One qubit and two modes with tilted and transverse coupling

With Pauli matrices X, Y, Z and untruncated oscillators a and b, in units of a's quantum,
H = 0.25Z + a†a + 1.5b†b + (0.5X + 0.25Z)(a + a†) + 0.8X(b + b†).
Bound the ground energy E from below, by sums of squares and by constraints on the ground state's moments.

Bounds are rounded outwards (lower ones down, upper ones up). Gaps and percentages come from the printed numbers, unless stated otherwise.

H is real. A Ritz state with up to 10 quanta gives E ≤ −0.83623991, which is S ≈ 0.586 below the uncoupled level at −0.250. Dropping the squares A†A with A = 0.5X + 0.25Z + a and 1.5A†A with A = (8/15)X + b leaves −887/1200 + 0.25Z, so E ≥ −0.9892, a gap of 0.26 S.

Any other squares A†A may be dropped too, if what remains acts on the qubit alone. Letting A combine a, a†, b, b† and qubit operators of the same symmetry gives −0.8908, closing 64% of that gap. Further terms in A, the best pair first, with the runners-up in brackets:
Zb and Zb†: −0.8695, 78% closed (in their place, the pair with iYa would reach about −0.8721 and that with iYb −0.8721).
Xa and Xa†: −0.8503, 91% closed (in their place, the pair with iYb would reach about −0.8540 and that with iYa −0.8546).
Za and Za†: −0.8444, 95% closed (in their place, the pair with Xb would reach about −0.8461 and that with iYa −0.8485).
Xb and Xb†: −0.8430, 96% closed (in their place, the pair with iYa would reach about −0.8435 and that with iYb −0.8441).

Pruned and rounded, such a certificate is H = R + Σ Qᵢⱼvᵢ†vⱼ, with Q positive semidefinite and given by its lower triangle:
v = (1, X, iY, a, a†, Xa, Xa†, Zb, Zb†),
Q = [0.182; −0.006, 0.122; −0.077, −0.125, 0.504; −0.001, 0.051, −0.031, 0.025; −0.001, 0.051, −0.031, 0.023, 0.025; 0.409, −0.016, −0.209, −0.006, −0.006, 0.942; −0.011, 0.018, −0.041, 0.006, 0.006, −0.023, 0.008; 0.03, −0.056, 0.737, 0.025, 0.025, −0.006, −0.066, 1.466; −0.03, −0.056, 0.063, −0.025, −0.025, −0.066, −0.006, 0, 0.034].
Expanding reproduces H's terms with oscillators, for example:
Xa: 0.409 − 0.011 + 0.051 + 0.051 = 0.5
Za: 0.209 + 0.041 = 0.25
Xb: 0.737 + 0.063 = 0.8
a†a: 0.025 + 0.025 + 0.942 + 0.008 = 1
b†b: 1.466 + 0.034 = 1.5
a: −0.001 − 0.001 − 0.016 + 0.018 = 0
iYa: 0.031 − 0.031 = 0
iYb: 0.056 − 0.056 = 0
Zb: 0.03 − 0.03 = 0
a²: 0.023 − 0.023 = 0
What remains is R = −0.875, so E ≥ −0.875. This short version closes 75% of the first gap.

Allowing every A that is linear in the oscillators is the same as minimizing ⟨H⟩ over moments of degree 2 with all ⟨A†A⟩ ≥ 0, and gives −0.8430. An eigenstate also has ⟨[H, O]⟩ = 0, which that optimum violates. Of the most violated cases, these four gain most, with shares from unrounded bounds:
[H, Xb] = −0.8 − 1.5Xb + 0.5iYb + 0.5i(Yab + Ya†b) has the mean 0.019. Imposed alone, it closes 2.8% of what is left.
[H, Xa] = −0.5 + 0.25iY − Xa + 0.5iYa + 0.5i(Ya² + Ya†a) has the mean 0.016. Imposed alone, it closes 2.5% of what is left.
[H, Za] = −0.25 − 0.5iY − Za − i(Ya² + Ya†a) − 1.6i(Yab + Yb†a) has the mean 0.016. Imposed alone, it closes 1.1% of what is left.
[H, Zb] = −0.8iY − 1.5Zb − i(Yab + Ya†b) − 1.6i(Yb² + Yb†b) has the mean 0.015. Imposed alone, it closes under 1% of what is left.
A ground state has ⟨O†[H, O]⟩ ≥ 0 as well, since O cannot lower its energy. The cases that limit the fourth moments are
O = a²: ⟨Xa†²a + 0.5Za†²a + 2a†²a²⟩ ≤ 0.
O = ab: ⟨0.8Xa†b†a + 0.5Xa†b†b + 0.25Za†b†b + 2.5a†b†ab⟩ ≤ 0.
O = b²: ⟨1.6Xb†²b + 3b†²b²⟩ ≤ 0.

In the table O runs over the products whose commutator fits the degree, and ⟨Oᵢ†[H, Oⱼ]⟩ is a positive matrix.
constraints | moments | lower bound | gap/S | time
degree 2: squares | 32 | −0.8430 | 0.012 | 10 ms
and [H, O] | 32 | −0.8413 | 0.0086 | 10 ms
and O†[H, O] | 32 | −0.8413 | 0.0086 | 40 ms
degree 4: squares alone | 145 | −0.8430 | 0.012 | 70 ms
and O†[H, O] for O = a², ab, b² | 145 | −0.83641 | 2.9e-4 | 80 ms
and [H, O] | 145 | −0.83635 | 1.9e-4 | 80 ms
and O†[H, O] | 145 | −0.83624027 | 6.1e-7 | 0.2 s
Squares of degree 4 alone gain nothing, as their quartic terms cannot cancel. The solver's residuals are bounded with the ground state's ‖aᵏψ‖ ≤ 0.75ᵏ and ‖bᵏψ‖ ≤ (8/15)ᵏ, which follow from taking those powers for O. Maximizing ⟨H⟩ under the last row's constraints gives E ≤ −0.836217 with no trial state.

With ⟨H⟩ held below the Ritz bound, the sixth row encloses these moments of the equal mixture of ground states:
moment | first row's optimum (uncertified) | proved
⟨Z⟩ | −0.566 | [−0.5589, −0.5581]
⟨Xa⟩ | −0.445 | [−0.4344, −0.4339]
⟨Za⟩ | −0.200 | [−0.2033, −0.2023]
⟨Xb⟩ | −0.457 | [−0.4462, −0.4460]
⟨a²⟩ | 0.272 | [0.2675, 0.2680]
⟨a†a⟩ | 0.247 | [0.2396, 0.2405]
⟨b†b⟩ | 0.218 | [0.2083, 0.2085]